Do 5fδ and 6fσ cross in NeF¹⁸⁺?

An electron in ℝ³ has H = −½Δ − 10/r_A − 9/r_B in atomic units, with A and B fixed R apart. In ξ = (r_A+r_B)/R and η = (r_B−r_A)/R, the level 5fδ has axial angular momentum m = 2, one node in ξ and one node in η, and 6fσ has m = 0, 2 nodes in ξ and 3 nodes in η (the names are those of the united atom). Are their energies E(R) ever equal?

Bounds are rounded outwards (lower ones down, upper ones up). The column "apart by at least" and the percentage come from the printed bounds.

5fδ starts from charge 19's 5f as −361/50. 4dδ and 5fδ never cross, so at large R they end at −25/8 (n = 4 on A) and −81/32 (n = 4 on B), 5fδ with parabolic numbers n₁ = 1, n₂ = 0. There it is about −81/32 − 10/R + 20/(3R²) + 80/(9R³) − 88.45/R⁴.
6fσ starts from charge 19's 6f as −361/72 − 0.9550R². 3sσ, 4pσ, 5dσ and 6fσ never cross, so at large R they end at −50/9 (n = 3 on A), −9/2 (n = 3 on B), −25/8 (n = 4 on A) and −81/32 (n = 4 on B), 6fσ with parabolic numbers n₁ = 2, n₂ = 1. There it is about −81/32 − 10/R + 20/(3R²) + 80/(9R³) − 95.25/R⁴.
These series put 5fδ lower at small R and 6fσ lower at large R.

With E = −2p²/R², 2r_Ar_B(H−E) is the sum of X = −∂(ξ²−1)∂ + m²/(ξ²−1) + p²(ξ²−1) − 19Rξ on ξ > 1 and Y = −∂(1−η²)∂ + m²/(1−η²) + p²(1−η²) − Rη on |η| < 1. 5fδ pairs X's second eigenvalue α with Y's second β, and 6fσ the third with the fourth. As α + β grows with p and vanishes at the level, a level is above a trial energy exactly when its α + β > 0 there. On Laguerre and Legendre series, X and Y are diagonal plus a sum of squares. Dropping the squares beyond a cut gives exact floors under α and β, and zeroing the coefficients beyond it gives ceilings.
At R = 2.5 and p = 4.17, 5fδ has α ≤ −23.39 and β ≤ 23.22, so α + β ≤ −0.17; 6fσ has α ≥ −21.1 and β ≥ 21.3, so α + β ≥ 0.2. So 5fδ < −2(4.17/2.5)² < 6fσ.
At R = 4 and p = 6.11, 5fδ has α ≥ −35.6 and β ≥ 35.7, so α + β ≥ 0.1; 6fσ has α ≤ −33.3 and β ≤ 33.2, so α + β ≤ −0.1. So 6fσ < −2(6.11/4)² < 5fδ.
Hence they cross between 2.5 and 4. At 4, cuts at N Laguerre and L Legendre terms give:
N | L | 6fσ | 5fδ | apart by at least | time
4 | 5 | [−5.43, −4.46] | [−4.93, −4.64] | overlap | 10 ms
4 | 7 | [−4.82, −4.64] | [−4.67, −4.65] | overlap | 10 ms
5 | 9 | [−4.6809, −4.6751] | [−4.6588, −4.6587] | 0.0163 | 10 ms
5 | 11 | [−4.6761, −4.6755] | [−4.6588, −4.6587] | 0.0167 | 10 ms

Bisecting [2.5, 4], with cuts that enclose each level to 1/30 of their difference before rounding:
R | 5fδ | 6fσ | lower | N, L (each the larger of the two levels')
3 | [−5.2279, −5.2278] | [−5.2254, −5.2253] | 5fδ | 6, 10
3.5 | [−4.918, −4.916] | [−4.934, −4.932] | 6fσ | 5, 10
3.2 | [−5.0974, −5.0972] | [−5.1055, −5.1054] | 6fσ | 6, 10
3.1 | [−5.1617, −5.1616] | [−5.1651, −5.1650] | 6fσ | 6, 10
3.05 | [−5.19451, −5.19449] | [−5.19512, −5.19510] | 6fσ | 6, 10
3.02 | [−5.2145, −5.2144] | [−5.2133, −5.2132] | 5fδ | 6, 10
3.04 | [−5.201130, −5.201129] | [−5.201145, −5.201144] | 6fσ | 6, 12
3.03 | [−5.20780, −5.20778] | [−5.20721, −5.20718] | 5fδ | 6, 10
A crossing lies in [3.03, 3.04], a range of 0.33%. The product RE falls as R grows, by the virial theorem, so the energy there is between 3.04×(−5.2012)/3.03 ≥ −5.219 and 3.03×(−5.2077)/3.04 ≤ −5.190, using long cuts for 5fδ's floor at 3.04 and its ceiling at 3.03.

There, uncertified, 5fδ has kinetic energy 3.18, ⟨ξ⟩ = 1.59 and ⟨η⟩ = −0.43 in its eigenfunctions of X and Y, and 6fσ has 3.36, 1.57 and −0.33, so the slopes differ by 0.18/3.03 ≈ 0.059.

Since RE falls, on a stretch [x, y] the difference 5fδ − 6fσ is at least (y × 5fδ's floor at y − x × 6fσ's ceiling at x)/y:
on [7.9969, 8], (7.9969×3.6769 − 8×3.6753)/8 ≥ 0.000175;
on [7.9938, 7.9969], (7.9938×3.6773 − 7.9969×3.6757)/7.9969 ≥ 0.000174;
on [7.9907, 7.9938], (7.9907×3.6777 − 7.9938×3.6761)/7.9938 ≥ 0.000173;
on [7.9876, 7.9907], (7.9876×3.6781 − 7.9907×3.6765)/7.9907 ≥ 0.000173;
on [7.9845, 7.9876], (7.9845×3.6785 − 7.9876×3.6769)/7.9876 ≥ 0.000172;
on [7.9814, 7.9845], (7.9814×3.679 − 7.9845×3.6774)/7.9845 ≥ 0.000171;
on [7.9783, 7.9814], (7.9783×3.6794 − 7.9814×3.6778)/7.9814 ≥ 0.000170;
on [4, 4.011], (4×4.675 − 4.011×4.654)/4.011 ≥ 0.00817.
With 620 more such stretches, not shown, that excludes a crossing from 4 to 8.